Handy–Bessis bounds for the potential 1/r + 2r⁴ inside a hard wall at r = 2 (two dimensions, ℓ = 3)

A particle in two dimensions has H = ½p² + V(r) inside a hard wall at r = 2, with V = 1/r + 2r⁴ and ħ = m = 1. Its angular momentum is ℓ = 3. Bound the lowest level of this sector, E₀.

Bounds, including derived ones, are rounded outwards (lower ones down, upper ones up). Widths come from the printed numbers.

The reduced radial function u obeys −0.5u″ + Uu = Eu, with U = 4.375r⁻² + r⁻¹ + 2r⁴, and vanishes at the origin like r^(7/2). The lowest state has no node, so μₜ = ∫rᵗ Gu dr, with G = r^(7/2), are the moments of a positive measure. For a test function Gh, (H − E)Gh = GR with
  R = −0.5h″ − 3.5r⁻¹h′ + (2r⁴ + r⁻¹ − E)h.
At E = E₀, ∫GRu dr = −σh(2), where σ = 0.5r^(7/2) |u′| at r = 2. Taking h = rᵗ gives
  2μₜ₊₄ − Eμₜ + μₜ₋₁ − 0.5t(t + 6)μₜ₋₂ + σ·2ᵗ = 0
With μ₀ = 1, in terms of E, μ₁, μ₋₁, μ₂, μ₃ and μ₄,
  σ = E − μ₋₁ − 2μ₄
  μ₅ = −0.5 − E + 0.5Eμ₁ + 2.75μ₋₁ + 2μ₄
  μ₆ = 4 − 2E − 0.5μ₁ + 2μ₋₁ + 0.5Eμ₂ + 4μ₄
  μ₇ = −4E + 6.75μ₁ + 4μ₋₁ − 0.5μ₂ + 0.5Eμ₃ + 8μ₄

Their Hankel matrix must be positive, also when weighted by 2r⁻¹ − 1. For instance,
  μ₃μ₅ − μ₄² = −0.5μ₃ − Eμ₃ + 0.5Eμ₁μ₃ + 2μ₃μ₄ + 2.75μ₃μ₋₁ − μ₄² ≥ 0
  μ₄μ₆ − μ₅² = (−4 − 16E − 16E² + 8Eμ₁ + 16E²μ₁ + 96μ₄ + 32Eμ₄ + 44μ₋₁ + 88Eμ₋₁ − 4E²μ₁² − 8μ₁μ₄ − 32Eμ₁μ₄ − 44Eμ₁μ₋₁ + 8Eμ₂μ₄ − 144μ₄μ₋₁ − 121μ₋₁²)/16 ≥ 0
Where that fails, some h has R > 0 and is not negative at a wall, which the integral above forbids at E₀. At E = 9,
  h = r² − 3.5r + 3.18
  h′ = 2r − 3.5
  h″ = 2
  R = 2r⁶ − 7r⁵ + 6.36r⁴ − 9r² + 32.5r − 40.12 + 15.43r⁻¹
R is positive for 0 < r < 2, with minimum 0.087 at r ≈ 0.904. As h > 0 too, the local energy E + R/h exceeds E, and E₀ > 9 (Barta).
At E = 11.184,
  h = −r⁸ − 1000r⁷ + 9470r⁶ − 35800r⁵ + 67660r⁴ − 64630r³ + 28795r² − 10049r + 7174.1
  h′ = −8r⁷ − 7000r⁶ + 56820r⁵ − 179000r⁴ + 270640r³ − 193890r² + 57590r − 10049
  h″ = −56r⁶ − 42000r⁵ + 284100r⁴ − 716000r³ + 811920r² − 387780r + 57590
  R = −2r¹² − 2000r¹¹ + 18940r¹⁰ − 71600r⁹ + 135331.184r⁸ − 118077r⁷ − 49266.48r⁶ + 435259.2r⁵ − 1119081.24r⁴ + 1774981.92r³ − 1739873.28r² + 1013688.016r − 320644.1344 + 42345.6r⁻¹
R is positive for 0 < r < 2, with minimum 0.86 at r ≈ 1.43. Also h > 0, so E₀ > 11.184.
At E = 15,
  h = r⁴ − 5.5r³ + 9r² − 2r − 3.99
  h′ = 4r³ − 16.5r² + 18r − 2
  h″ = 12r² − 33r + 18
  R = 2r⁸ − 11r⁷ + 18r⁶ − 4r⁵ − 22.98r⁴ + 83.5r³ − 160.5r² + 113.25r − 14.15 + 3.01r⁻¹
R is positive for 0 < r < 2, with minimum 0.039 at r ≈ 1.53. Here h(2) = 0.01, and h changes sign at r ≈ 1.84. Kept only where h < 0, so that hR < 0, the test function is a trial state of energy below E, so E₀ < 15.
At E = 11.35,
  h = −r⁶ − 100r⁵ + 790r⁴ − 2276r³ + 2887r² − 1325.6r − 64.7
  h′ = −6r⁵ − 500r⁴ + 3160r³ − 6828r² + 5774r − 1325.6
  h″ = −30r⁴ − 2000r³ + 9480r² − 13656r + 5774
  R = −2r¹⁰ − 200r⁹ + 1580r⁸ − 4552r⁷ + 5785.35r⁶ − 1517.2r⁵ − 9159.9r⁴ + 29372.6r³ − 50843.45r² + 48658.56r − 23687.255 + 4574.9r⁻¹
R is positive for 0 < r < 2, with minimum 0.59 at r ≈ 1.75. Here h(2) = 0.1, and h changes sign at r ≈ 1.93, so E₀ < 11.35.
The table has the best bounds found as more moments are used, each with an exactly checked h. Diagonalization guides the search for E. The interval's width is relative to the first excitation energy in this sector, E₁ − E₀ ≈ 8.28.

moments up to | matrix size | E₀ | width | seconds
r⁴ | 3 | ≥ 1.8 | — | 0.02
r⁶ | 4 | ≥ 9.2 | — | 0.03
r⁸ | 5 | [10.6, 14.2] | 0.43 | 0.05
r¹⁰ | 6 | [10.95, 11.31] | 0.043 | 0.05
r¹² | 7 | [11.189, 11.230] | 0.0050 | 0.06
r¹⁴ | 8 | [11.1984, 11.2025] | 5.0×10⁻⁴ | 0.08
r¹⁶ | 9 | [11.20102, 11.20136] | 4.1×10⁻⁵ | 0.09
r²⁰ | 11 | [11.2011374, 11.2011388] | 1.7×10⁻⁷ | 0.1

With moments up to r¹⁰: without the matrix weighted by 2r⁻¹ − 1, only E₀ ≥ 5.3 is found.

E₀ is concave in the coefficient of r⁴ in V, with slope ⟨r⁴⟩. The same method gives E₀ ≥ 10.8387394 at 1.8 and E₀ ≥ 11.5418351 at 2.2. The chords to E₀ ≤ 11.2011388 at 2 put ⟨r⁴⟩ in [1.70, 1.82], and diagonalization gives 1.76.

Let E* be the lowest level for ℓ = 4. With test functions r^(9/2) h, and now μₜ = ∫rᵗ r^(9/2) u dr and σ = 0.5r^(9/2) |u′| at r = 2,
  R = −0.5h″ − 4.5r⁻¹h′ + (2r⁴ + r⁻¹ − E)h
  2μₜ₊₄ − Eμₜ + μₜ₋₁ − 0.5t(t + 8)μₜ₋₂ + σ·2ᵗ = 0
  σ = E − μ₋₁ − 2μ₄
  μ₅ = −0.5 − E + 0.5Eμ₁ + 3.25μ₋₁ + 2μ₄
  μ₆ = 5 − 2E − 0.5μ₁ + 2μ₋₁ + 0.5Eμ₂ + 4μ₄
At E = 14.1,
  h = r⁶ + 40r⁵ − 320r⁴ + 820r³ − 670r² − 316.5r + 529.1
  h′ = 6r⁵ + 200r⁴ − 1280r³ + 2460r² − 1340r − 316.5
  h″ = 30r⁴ + 800r³ − 3840r² + 4920r − 1340
  R = 2r¹⁰ + 80r⁹ − 640r⁸ + 1640r⁷ − 1354.1r⁶ − 1196r⁵ + 5568.2r⁴ − 13182r³ + 17947r² − 9737.35r − 1076.81 + 1953.35r⁻¹
R is positive for 0 < r < 2, with minimum 0.96 at r ≈ 1.60. Also h > 0, so E* > 14.1.
At E = 14.6,
  h = r⁶ − 11r⁵ + 48.1r⁴ − 105.3r³ + 116.86r² − 55.04r + 3.4405
  h′ = 6r⁵ − 55r⁴ + 192.4r³ − 315.9r² + 233.72r − 55.04
  h″ = 30r⁴ − 220r³ + 577.2r² − 631.8r + 233.72
  R = 2r¹⁰ − 22r⁹ + 96.2r⁸ − 210.6r⁷ + 219.12r⁶ + 51.52r⁵ − 748.379r⁴ + 1942.98r³ − 2965.856r² + 2657.894r − 1273.8713 + 251.1205r⁻¹
R is positive for 0 < r < 2, with minimum 0.0034 at r ≈ 1.35. Here h(2) = 0.0005, and h changes sign at r ≈ 0.0731 and 1.97, so E* < 14.6.
Moments up to r²⁰ put E* in [14.48799224, 14.4879937], and E* − E₀ in [3.28685344, 3.28685630].